Ising model on the simple cubic lattice, with J₁, J₄ and J₅

The infinite simple cubic lattice consists of the integer points (x, y, z), with metric R² = x² + y² + z². Each site has a spin σ = ±1, and H = Σ J σᵢσⱼ, counting each pair once, with couplings labelled by symmetry class.

class | R² | example | pairs per site
1 | 1 | (0,0,0) to (1,0,0) | 3
4 | 4 | (0,0,0) to (2,0,0) | 3
5 | 5 | (0,0,0) to (2,1,0) | 12

Bound the ground-state energy per site, E₀, for (J₁, J₄, J₅) = (6, −1, −1), (−5, −1, 1), (3, 1, −1), (−3, 1, 1) and (−5, 1, 3).

With spatial averages C = ⟨σᵢσⱼ⟩, the energy per site is E = 3J₁C₁ + 3J₄C₄ + 12J₅C₅. An inequality that holds in every state of a small cluster can be averaged over all the cluster's symmetry images. That makes it a linear constraint on these moments in any configuration, periodic or not. Below, a, b, c, … are the values on a cluster's sites, in order, and brackets give the classes of their pairs. Each step adds a constraint that the last optimum violates, and minimizes E again. The steps were picked from a wider search, with the final certificate known.

For (6, −1, −1), E = 18C₁ − 3C₄ − 12C₅. Term by term, E ≥ −33 at the moments (C₁, C₄, C₅) = (−1, 1, 1).
On the right triangle a (0,0,0), b (2,0,0), c (0,1,0) [ac in class 1; ab in 4; bc in 5], ⟨(a−b+c)²⟩ = 3 + 2C₁ − 2C₄ − 2C₅ ≥ 1, as the sum is odd, so L₁ = 1 + C₁ − C₄ − C₅ ≥ 0. It was −2 at the last optimum; now linear programming gives E ≥ −27 at (−1, −1, 1).
On the straight row a (0,0,0), b (1,0,0), c (2,0,0) [ab, bc in 1; ac in 4], (a+b+c)² ≥ 1 gives L₂ = 1 + 2C₁ + C₄ ≥ 0. It was −2; now E ≥ −17 at (−1/3, −1/3, 1).
On (0,0,0), (2,0,0), (1,2,0) [ab in 4; ac, bc in 5], (a+b−c)² ≥ 1 gives L₃ = 1 + C₄ − 2C₅ ≥ 0. It was −4/3; now E ≥ −15 at (−1/2, 0, 1/2).
On a (0,0,−1), b (0,−1,0), c (1,0,0), d (2,0,0), e (0,1,0), f (0,0,1) [cd in 1; ab, ac, ae, bc, bf, ce, cf, ef in a further class 2, with R² = 2; af, be in 4; ad, bd, de, df in 5], ⟨(a+b−c−2d+e+f)²⟩ = 9 + 4C₁ + 4C₄ − 16C₅ ≥ 1, so L₄ = 2 + C₁ + C₄ − 4C₅ ≥ 0. It was −1/2; now E ≥ −189/13 at (−7/13, 1/13, 5/13).
On a (0,0,−1), b (0,−1,0), c (0,0,0), d (1,0,0), e (2,0,0), f (0,1,0), g (0,0,1) [ac, bc, cd, cf, cg, de in 1; ab, ad, af, bd, bg, df, dg, fg in 2; ag, bf, ce in 4; ae, be, ef, eg in 5], ⟨(a+b+2c−d−2e+f+g)²⟩ = 13 + 16C₁ − 4C₄ − 16C₅ ≥ 1, so L₅ = 3 + 4C₁ − C₄ − 4C₅ ≥ 0. It was −10/13; now E ≥ −13 at (−2/3, 1/3, 0).
The certificate is E + 13 = 4L₁ + 3L₂ + 2L₅, in which no term is negative. From above, a search of periodic cells suggests σ = −1 only where 2x + 2y + z ≡ 0, 1 mod 4 (4-site cell). Per cell 10 of 12, 4 of 12 and 24 of 48 pairs are antiparallel, which matches the optimum, so E₀ = −13.
Relative to the ordering energy (a uniformly random configuration’s energy minus this one’s), 13, the gap went 154%, 108%, 31%, 15%, 12%, 0, and dropping one constraint reopens it to 15% (L₁), 15% (L₂) or 12% (L₅). For general couplings the multipliers are 2J₁ − 4J₄ + 12J₅ on L₁, (3J₁ + 12J₅)/2 on L₂ and (2J₄ − J₁ − 12J₅)/2 on L₅. Varying J₄ alone, the proof holds for −3 ≤ J₄ ≤ 0. Below −3 the structure is beaten by σ = −1 only where x + y + z ≡ 0 mod 2 (2-site cell, rock-salt order), with moments (−1, 1, −1).

For (−5, −1, 1), E = −15C₁ − 3C₄ + 12C₅. With L₁ to L₅, E ≥ −30 at (1, 1, −1).
On the sites of L₁, (b+c−a)² ≥ 1 gives L₆ = 1 − C₁ − C₄ + C₅ ≥ 0. It was −2; now E ≥ −24 at (1, −1, −1).
On the sites of L₂, (a−b+c)² ≥ 1 gives L₇ = 1 − 2C₁ + C₄ ≥ 0. It was −2; now E ≥ −16 at (1/3, −1/3, −1).
On the sites of L₃, (a+b+c)² ≥ 1 gives L₈ = 1 + C₄ + 2C₅ ≥ 0. It was −4/3; now E ≥ −27/2 at (1/2, 0, −1/2).
On the sites of L₄, ⟨(a+b−c+2d+e+f)²⟩ = 9 − 4C₁ + 4C₄ + 16C₅ ≥ 1, so L₉ = 2 − C₁ + C₄ + 4C₅ ≥ 0. It was −1/2; now E ≥ −168/13 at (7/13, 1/13, −5/13).
On the sites of L₅, ⟨(a+b−2c−d+2e+f+g)²⟩ = 13 − 16C₁ − 4C₄ + 16C₅ ≥ 1, so L₁₀ = 3 − 4C₁ − C₄ + 4C₅ ≥ 0. It was −10/13; now E ≥ −11 at (2/3, 1/3, 0).
The certificate is E + 11 = 2L₆ + (3/2)L₇ + (5/2)L₁₀. Take σ = −1 only where z ≡ 0, 1 mod 4 (4-site cell). Per cell 2 of 12, 4 of 12 and 24 of 48 pairs are antiparallel, which matches the optimum, so E₀ = −11.
Relative to the ordering energy, 11, the gap went 173%, 118%, 45%, 23%, 17%, 0, and dropping one constraint reopens it to 9.1% (L₆), 9.1% (L₇) or 17% (L₁₀). As C₅ = −L₆ − (1/2)L₇ + (1/2)L₁₀, any configuration within ε of E₀ has −(1/2)ε ≤ C₅ ≤ (1/5)ε.

For (3, 1, −1), E = 9C₁ + 3C₄ − 12C₅. With L₁ to L₁₀, E ≥ −60/7 at (−3/7, −1/7, 5/14).
On the sites of L₅, ⟨(a+b+c−d−e+f+g)²⟩ = 7 + 8C₁ + 2C₄ − 8C₅ ≥ 1, so L₁₁ = 3 + 4C₁ + C₄ − 4C₅ ≥ 0. It was −2/7; now E ≥ −8 at (−1/3, −1/3, 1/3).
The certificate is E + 8 = L₄ + 2L₁₁. Take σ = +1 only where x + y − z ≡ 0 mod 3 (3-site cell). Per cell 6 of 9, 6 of 9 and 12 of 36 pairs are antiparallel, which matches the optimum, so E₀ = −8.
Relative to the ordering energy, 8, the gap went 7.1%, 0, and dropping one constraint reopens it to 3.1% (L₄) or 7.1% (L₁₁). The simpler choice of σ = +1 everywhere has moments (1, 1, 1), so the certificate's nonzero term is L₁₁ = 4, and it lies 2·4 = 8 above the lower bound.

For (−3, 1, 1), E = −9C₁ + 3C₄ + 12C₅. With L₁ to L₁₁, E ≥ −60/7 at (3/7, −1/7, −5/14).
On the sites of L₅, ⟨(a+b−c−d+e+f+g)²⟩ = 7 − 8C₁ + 2C₄ + 8C₅ ≥ 1, so L₁₂ = 3 − 4C₁ + C₄ + 4C₅ ≥ 0. It was −2/7; now E ≥ −8 at (1/3, −1/3, −1/3).
The certificate is E + 8 = L₉ + 2L₁₂. Take σ = −1 only where y − z ≡ 0, 1 mod 4 (4-site cell). Per cell 4 of 12, 8 of 12 and 32 of 48 pairs are antiparallel, which matches the optimum, so E₀ = −8.
Relative to the ordering energy, 8, the gap went 7.1%, 0, and dropping one constraint reopens it to 3.1% (L₉) or 7.1% (L₁₂). For general couplings the multipliers are 6J₄ − 6J₅ on L₈, J₁ − 4J₄ + 8J₅ on L₉ and J₄ − J₁ − 2J₅ on L₁₂. Varying J₅ alone, the proof holds for 7/8 ≤ J₅ ≤ 1.

For (−5, 1, 3), E = −15C₁ + 3C₄ + 36C₅. With L₁ to L₁₂, E ≥ −62/3 at (1/9, 1/3, −5/9).
On a (0,0,−2), b (0,0,−1), c (0,−2,0), d (0,−1,0), e (−2,0,0), f (−1,0,0), g (0,0,0), k (1,0,0), l (2,0,0), m (0,1,0), o (0,2,0), p (0,0,1), r (0,0,2), add these lines, whose means follow the arrows:
  −(ab + bg + cd + dg + ef + fg + gk + gm + gp + kl + mo + pr) → −12C₁
  2(bp + dm + fk) − (ag + cg + eg + gl + go + gr) → 0, in class 4
  ad + af + ak + am + bc + be + bl + bo + cf + ck + cp + de + dl + dr + em + ep + fo + fr + ko + kr + lm + lp + mr + op → 24C₅
Over 2¹³ states the least sum is −12, so L₁₃ = 1 − C₁ + 2C₅ ≥ 0. It was −2/9; now E ≥ −18 at (1/3, −1/3, −1/3).
The certificate is E + 18 = 3L₈ + 15L₁₃. Take σ = −1 only where x + y + z ≡ 0 mod 2 (2-site cell, rock-salt order). Per cell 6 of 6, 0 of 6 and 24 of 24 pairs are antiparallel, and the moments are (−1, 1, −1), so E₀ = −18.
Relative to the ordering energy, 18, the gap went 15%, 0, and dropping one constraint reopens it to 15% (L₁₃). Dropping just L₈ costs nothing. The simpler choice of σ = +1 everywhere has moments (1, 1, 1), so the certificate's nonzero terms are L₈ = 4 and L₁₃ = 2, and it lies 3·4 + 15·2 = 42 above the lower bound.

The searches whose results were kept took 1 s.